Proving the ground-state spin of a seven-site cluster with 11 bonds as the repulsion varies

The seven sites have one orbital each, and the 11 bonds are 1–2–3–4–5–6, 1–3, 1–6, 2–5, 3–6, 3–7 and 5–7. The Hamiltonian is H = −t Σ hᵢⱼ + U Σ nᵢ↑nᵢ↓, where hᵢⱼ = Σσ (c†ᵢσ cⱼσ + h.c.) hops along a bond. Here t = 1, so energies are in units of t.

E(S) is the finite model's lowest energy with seven electrons and total spin S. Which spin is lowest at each point of 1.5 ≤ U ≤ 6?

Lower bounds are rounded down, intervals where the spin is proved are rounded inwards, and those that contain a crossing outwards. Percentages come from the printed intervals.

The one-electron levels are −3.335, −0.907, 0 (three times), 1.393 and 2.849, so seven free electrons leave an open shell, with three in the three orbitals at 0. Values on a grid prove nothing in between, but each E is a minimum of functions linear in U, and so is concave. It therefore lies above the chord through any two lower bounds, between their points, and below the straight line ⟨H(U)⟩ of any one trial state, whose slope is that state's number of doubly occupied sites. The lower bounds below come from verified Cholesky factorizations (the numbers of multiplets are 784 for S = 1/2 and 392 for S = 3/2; 1.7 s in all), and the lines from the lowest state at each point, rounded upwards.

U | E(1/2) ≥ | line above E(1/2) | E(3/2) ≥ | line above E(3/2) | other spins ≥
1.5 | −6.5251 | −8.2507 + 1.1506U | −6.5988 | −8.3078 + 1.1395U | −4.9716
2.5 | −5.4961 | −7.7547 + 0.9035U | −5.5413 | −7.9776 + 0.9746U | −4.2391
3 | −5.0741 | −7.4356 + 0.7872U | −5.0749 | −7.7473 + 0.8909U | −3.9019
3.02 | −5.0584 | −7.4226 + 0.7829U | −5.0572 | −7.7373 + 0.8875U | −3.8888
4 | −4.3830 | −6.8065 + 0.606U | −4.2667 | −7.175 + 0.7271U | −3.2947
6 | −3.4136 | −5.7359 + 0.3871U | −3.1024 | −5.8123 + 0.4517U | −2.3686

The lines above E(1/2) from U = 4 and 6 meet at U ≈ 4.8908, at a height of −3.8427. The nearest rival chord, under E(3/2), is at −3.7481 there and clears both ends too, so S = 1/2 on that whole interval. Between U = 2.5 and 1.5, the chord under E(1/2) minus the line −7.9776 + 0.9746U above E(3/2) goes from 0.0450 to −0.0094, which gives S = 3/2 from 2.5 down to 1.673. The points were chosen one at a time, each near the middle of a long stretch that was still open. Using every interval's chords and the lines from its two ends, they decide this much:

point added | proved | share of the range left open
1.5 and 6 | S = 3/2 on (1.5, 1.66); S = 1/2 on (5.21, 6) | 79%
4 | S = 3/2 on (1.5, 1.75); S = 1/2 on (3.65, 6) | 42%
3 | S = 3/2 on (1.5, 1.926) and (2.994, 3.002); S = 1/2 on (3.043, 6) | 25%
2.5 | S = 3/2 on (1.5, 3.002); S = 1/2 on (3.043, 6) | 0.91%
3.02 | S = 3/2 on (1.5, 3.0068); S = 1/2 on (3.0093, 6) | 0.056%

The quartet and the doublet cross somewhere in 3.0068 ≤ U ≤ 3.0093. At U = 3 their lines' slopes are 0.8909 and 0.7872, so raising U favours the doublet.